At which order in the interaction does each density-matrix bound fail? H₂AlBr, (4e, 5o)

The model geometry is planar C2v, with these bond lengths in Å: Al–Br 2.26; each Al–H 1.58. Angle: H1–Al–H2 125°. H is the Coulomb Hamiltonian of 4 electrons in the 5 active orbitals of a ¹A₁ CASSCF/cc-pVDZ solution, with 23 inner orbitals (12 a₁, 1 a₂, 5 b₁, 5 b₂) kept full. The orbitals listed are the canonical Hartree–Fock orbitals of this H. This finite model is defined by its integrals in double precision, and its lower bounds say nothing about the continuum.

Orbitals (C2v labels; main atomic weights; outer means beyond the valence shells):
1 (a₁): σ(Al–H); H 1s 53%, Al 3s 34%
2 (b₂): σ(Al–H); H 1s 61%, Al 3p 36%
3 (b₁): partly outer Al p
4 (a₁): σ*(Al–H); Al 3s 45%, H 1s 44%
5 (b₂): σ*(Al–H); Al 3p 52%, H 1s 36%, non-valence 10%

The determinant Φ with occupations |22000⟩ lies at −2815.5233 hartree. E is H's lowest singlet eigenvalue, in millihartree (mEh) from there, and −E will be called the correlation energy. Now let F be Φ's Fock operator and H(λ) = F + λ(H − F), with integrals again in double precision. E(λ) is its lowest singlet eigenvalue minus ⟨Φ|H(λ)|Φ⟩. How do the lower bounds on E(λ)/λ² depend on λ?

Energy bounds are rounded outwards (lower ones down, upper ones up). The gaps and percentages that follow come from the printed numbers, and are rounded up where marked ≤.

⟨H⟩ is linear in the one- and two-electron density matrices (the moments), so its minimum under conditions that every state obeys is a lower bound, here certified in interval arithmetic. The minimizing moments are called the optimum. With annihilators a, occupations n = a†a and their total N, ⟨B†B⟩ ≥ 0 for any linear combination B of monomials aa (D), a†a† (Q) or a†a (G). For aaa (T1) or a†aa (T2), the three-electron terms cancel in ⟨B†B + BB†⟩ ≥ 0. The moments are spin-invariant, and obey the sum rules ⟨X(N − 4)⟩ = ⟨XS_z⟩ = 0 for X = 1 or a†a.

The orbital energies are −536, −447, 339, 407, 690 mEh. As λ → 0, E/λ² tends to the MP2 energy. In it, moving electrons i,j → a,b gives −c(x² + y² − xy)/Δ, with the repulsion integrals x = (i,a|j,b) and y = (i,b|j,a), the rise Δ in orbital energies, and c = 1, 2 or 4 orderings of the indices. The largest terms are:
1,2 → 4,5: (1,4|2,5) = 65 and (1,5|2,4) = 60, so −4×(65² + 60² − 65×60)/2080 = −7.5
2,2 → 4,4: (2,4|2,4) = 86, so −86²/1708 = −4.3
1,1 → 4,4: (1,4|1,4) = 73, so −73²/1886 = −2.8
2,2 → 5,5: (2,5|2,5) = 70, so −70²/2274 = −2.2
1,1 → 3,3: (1,3|1,3) = 58, so −58²/1750 = −1.9
1,1 → 5,5: (1,5|1,5) = 50, so −50²/2452 = −1.0
2,2 → 3,3: (2,3|2,3) = 30, so −30²/1572 = −0.6
From unrounded integrals, all terms add up to −20.37 (uncertified).

Bounds on E/λ², from above by the numerically exact full-CI state Ψ, with each gap as a share of that correlation energy. Pauli caps each spin orbital at one electron, and – was not solved.
λ | weight of Φ | upper | D+Pauli | DQ | DG | DQG | DQG+T1 | DQG+T1+T2
1/32 | 0.99999 | −20.5901 | −20380 (98880%) | −32.56 (58%) | −20.7613 (0.83%) | −20.7396 (0.73%) | −20.5938 (0.018%) | –
1/16 | 0.99996 | −20.8150 | −10241 (49100%) | −32.78 (57%) | −21.0030 (0.90%) | −20.9663 (0.73%) | −20.8188 (0.018%) | –
1/8 | 0.9998 | −21.2798 | −5173 (24209%) | −33.22 (56%) | −21.505 (1.1%) | −21.4359 (0.73%) | −21.2842 (0.021%) | −21.2799 (≤ 0.00047%)
1/4 | 0.9992 | −22.2752 | −2640 (11752%) | −34.16 (53%) | −22.586 (1.4%) | −22.4458 (0.77%) | −22.2815 (0.028%) | −22.2753 (≤ 0.00045%)
1/2 | 0.9962 | −24.5754 | −1379 (5511%) | −36.24 (47%) | −25.110 (2.2%) | −24.805 (0.93%) | −24.5893 (0.057%) | −24.5755 (≤ 0.00041%)
1 | 0.976 | −30.9651 | −763 (2364%) | −41.73 (35%) | −32.242 (4.1%) | −31.548 (1.9%) | −31.0115 (0.15%) | −30.9660 (0.0029%)
2 | 0.450 | −66.7936 | −493 (638%) | −212.7 (218%) | −70.80 (6.0%) | −70.30 (5.2%) | −67.135 (0.51%) | −66.8290 (0.053%)
−1/2 | 0.9981 | −17.4008 | −725 (4066%) | −30.85 (77%) | −17.5612 (0.92%) | −17.5395 (0.80%) | −17.4103 (0.055%) | −17.4009 (≤ 0.00058%)
−1 | 0.994 | −15.1953 | −393 (2486%) | −30.85 (103%) | −15.3619 (1.1%) | −15.3360 (0.93%) | −15.2164 (0.14%) | −15.1955 (≤ 0.0014%)
seconds at λ = 1 | – | – | 0.02 | 0.02 | 0.04 | 0.04 | 0.07 | 0.2

If a gap in E goes as λᵖ, then doubling λ multiplies the gap in E/λ² by 2ᵖ⁻².
conditions | λ | p
D+Pauli | 1/32 to 1/16 | 2 + log₂(10220.185/20359.4099) = 1.0
DQ | 1/32 to 1/16 | 2 + log₂(11.965/11.9699) = 2.0
DG | 1/32 to 1/16 | 2 + log₂(0.1880/0.1712) = 2.1
DQG | 1/32 to 1/16 | 2 + log₂(0.1513/0.1495) = 2.0
DQG+T1 | 1/32 to 1/16 | 2 + log₂(0.0038/0.0037) = 2.0
To judge by these couplings: D+Pauli fails already at first order; DQ, DG, DQG and DQG+T1 get the second-order (MP2) term wrong; DQG+T1+T2 is too tight to measure.

An eigenvalue is the least value of a condition's mean square over B with coefficients of norm 1. These are uncertified, like the moments below (– if above −10⁻⁵).
λ | 1/8 | 1/4 | 1/2 | 1 | 2 | −1/2 | −1
G at the DQ optimum | −0.00063 | −0.0026 | −0.011 | −0.051 | −0.92 | −0.0055 | −0.018
T1 at the DQG optimum | – | −0.00003 | −0.00018 | −0.0015 | −0.035 | −0.00010 | −0.00030
T2 at the DQG optimum | – | −0.00004 | −0.00024 | −0.0022 | −0.063 | −0.00011 | −0.00045

At λ = 1/4, the DQ optimum violates G, for example on orbitals 1, 2 [σ(Al–H)]. Take B₁ = a†₂↑a₁↓ and B₂ = a†₁↑a₂↓.
rounded mean of | Ψ | DQ
B₁†B₁ = n₁↓(1−n₂↑) = n₁↓ − n₁↓n₂↑ | 0.0003 | 0.0000
B₂†B₂ = (1−n₁↑)n₂↓ = n₂↓ − n₁↑n₂↓ | 0.0002 | 0.0000
B₁†B₂ = a†₁↓a₂↑a†₁↑a₂↓ = −a†₁↑a†₁↓a₂↓a₂↑ | −0.0002 | −0.0005
In the last column B₁ has a mean square of about zero, which by Cauchy–Schwarz leaves no room for such a cross term. For B = B₁ + B₂, ⟨B†B⟩ = 0.0000 + 0.0000 − 2×0.0005 = −0.0010, against 0.0001 in Ψ.

At λ = 1/4, the DQG optimum violates T1, for example on orbitals 1, 2 [σ(Al–H)], 3 [partly outer Al p] and 4, 5 [σ*(Al–H)]. Take B₁ = a₅↓a₄↑a₃↑, B₂ = a₅↑a₄↓a₃↑ and B₃ = a₃↑a₂↑a₁↓ (braces are anticommutators).
rounded mean of | Ψ | DQG
{B₁†, B₁} = n₃↑n₄↑n₅↓ + (1−n₃↑)(1−n₄↑)(1−n₅↓) = 1 − n₃↑ − n₄↑ − n₅↓ + n₃↑n₄↑ + n₃↑n₅↓ + n₄↑n₅↓ | 0.999357 | 0.999378
{B₂†, B₂} = n₃↑n₄↓n₅↑ + (1−n₃↑)(1−n₄↓)(1−n₅↑) | 0.999357 | 0.999369
{B₃†, B₃} = n₁↓n₂↑n₃↑ + (1−n₁↓)(1−n₂↑)(1−n₃↑) | 0.000139 | 0.000116
{B₁†, B₂} = [n₃↑ + (1−n₃↑)]a†₄↑a†₅↓a₅↑a₄↓ = a†₄↑a†₅↓a₅↑a₄↓ | −0.000139 | −0.000126
{B₁†, B₃} = [n₃↑ + (1−n₃↑)]a†₄↑a†₅↓a₂↑a₁↓ = a†₄↑a†₅↓a₂↑a₁↓ | 0.008043 | 0.007453
{B₂†, B₃} = [n₃↑ + (1−n₃↑)]a†₄↓a†₅↑a₂↑a₁↓ = a†₄↓a†₅↑a₂↑a₁↓ | −0.008638 | −0.008615
For B = B₁ − B₂ − 104B₃, the last column gives ⟨B†B + BB†⟩ = 0.999378 + 0.999369 + 10816×0.000116 + 2×0.000126 − 208×0.007453 − 208×0.008615 = −0.088489, against 0.032768 in Ψ.

At λ = 1/4, the DQG optimum violates T2, for example on orbitals 3 [partly outer Al p] and 4, 5 [σ*(Al–H)]. Take B₁ = a†₄↓a₅↑a₃↑ and B₂ = a†₃↓a₅↑a₄↑.
rounded mean of | Ψ | DQG
{B₁†, B₁} = n₃↑(1−n₄↓)n₅↑ + (1−n₃↑)n₄↓(1−n₅↑) = n₄↓ − n₃↑n₄↓ + n₃↑n₅↑ − n₄↓n₅↑ | 0.000305 | 0.000285
{B₂†, B₂} = (1−n₃↓)n₄↑n₅↑ + n₃↓(1−n₄↑)(1−n₅↑) | 0.000101 | 0.000080
{B₁†, B₂} = −[n₅↑ + (1−n₅↑)]a†₃↑a†₃↓a₄↓a₄↑ = −a†₃↑a†₃↓a₄↓a₄↑ | −0.000160 | −0.000168
In the last column the cross term's size exceeds the Cauchy–Schwarz limit √(0.000285×0.000080) = 0.000151. For B = B₁ + 2B₂, ⟨B†B + BB†⟩ = 0.000285 + 4×0.000080 − 4×0.000168 = −0.000067, against 0.000069 in Ψ.

At λ = 2, the DQ optimum violates G, for example on orbital 3 [partly outer Al p]. For B = a†₃↑a₃↓, B†B = (1−n₃↑)n₃↓ = n₃↓ − n₃↑n₃↓ has the rounded mean 0.000 in Ψ, but −0.224 in that optimum.

At λ = −1, the DG optimum violates Q, for example on orbitals 1, 2 [σ(Al–H)] and 4, 5 [σ*(Al–H)]. Take B₁ = a†₄↑a†₅↓, B₂ = a†₄↓a†₅↑, B₃ = a†₁↑a†₂↓ and B₄ = a†₁↓a†₂↑.
rounded mean of | Ψ | DG
B₁†B₁ = (1−n₄↑)(1−n₅↓) = 1 − n₄↑ − n₅↓ + n₄↑n₅↓ | 0.99603 | 0.99603
B₂†B₂ = (1−n₄↓)(1−n₅↑) = 1 − n₄↓ − n₅↑ + n₄↓n₅↑ | 0.99603 | 0.99603
B₃†B₃ = (1−n₁↑)(1−n₂↓) = 1 − n₁↑ − n₂↓ + n₁↑n₂↓ | 0.00090 | 0.00088
B₄†B₄ = (1−n₁↓)(1−n₂↑) = 1 − n₁↓ − n₂↑ + n₁↓n₂↑ | 0.00090 | 0.00088
B₁†B₂ = a₅↓a₄↑a†₄↓a†₅↑ = a†₄↓a†₅↑a₅↓a₄↑ | −0.00089 | −0.00081
B₁†B₃ = a₅↓a₄↑a†₁↑a†₂↓ = a†₁↑a†₂↓a₅↓a₄↑ | 0.02200 | 0.02225
B₁†B₄ = a₅↓a₄↑a†₁↓a†₂↑ = a†₁↓a†₂↑a₅↓a₄↑ | −0.02013 | −0.01933
B₂†B₃ = a₅↑a₄↓a†₁↑a†₂↓ = a†₁↑a†₂↓a₅↑a₄↓ | −0.02013 | −0.01933
B₂†B₄ = a₅↑a₄↓a†₁↓a†₂↑ = a†₁↓a†₂↑a₅↑a₄↓ | 0.02200 | 0.02225
B₃†B₄ = a₂↓a₁↑a†₁↓a†₂↑ = a†₁↓a†₂↑a₂↓a₁↑ | −0.00089 | −0.00044
For B = B₁ − B₂ − 19B₃ + 19B₄, the last column gives ⟨B†B⟩ = 0.99603 + 0.99603 + 361×0.00088 + 361×0.00088 + 2×0.00081 − 38×0.02225 − 38×0.01933 − 38×0.01933 − 38×0.02225 + 722×0.00044 = −0.21336, against 0.08434 in Ψ.

The DQ gap is 8.4 times the DG gap with repulsion (λ = 1), and 94 times it with attraction (λ = −1).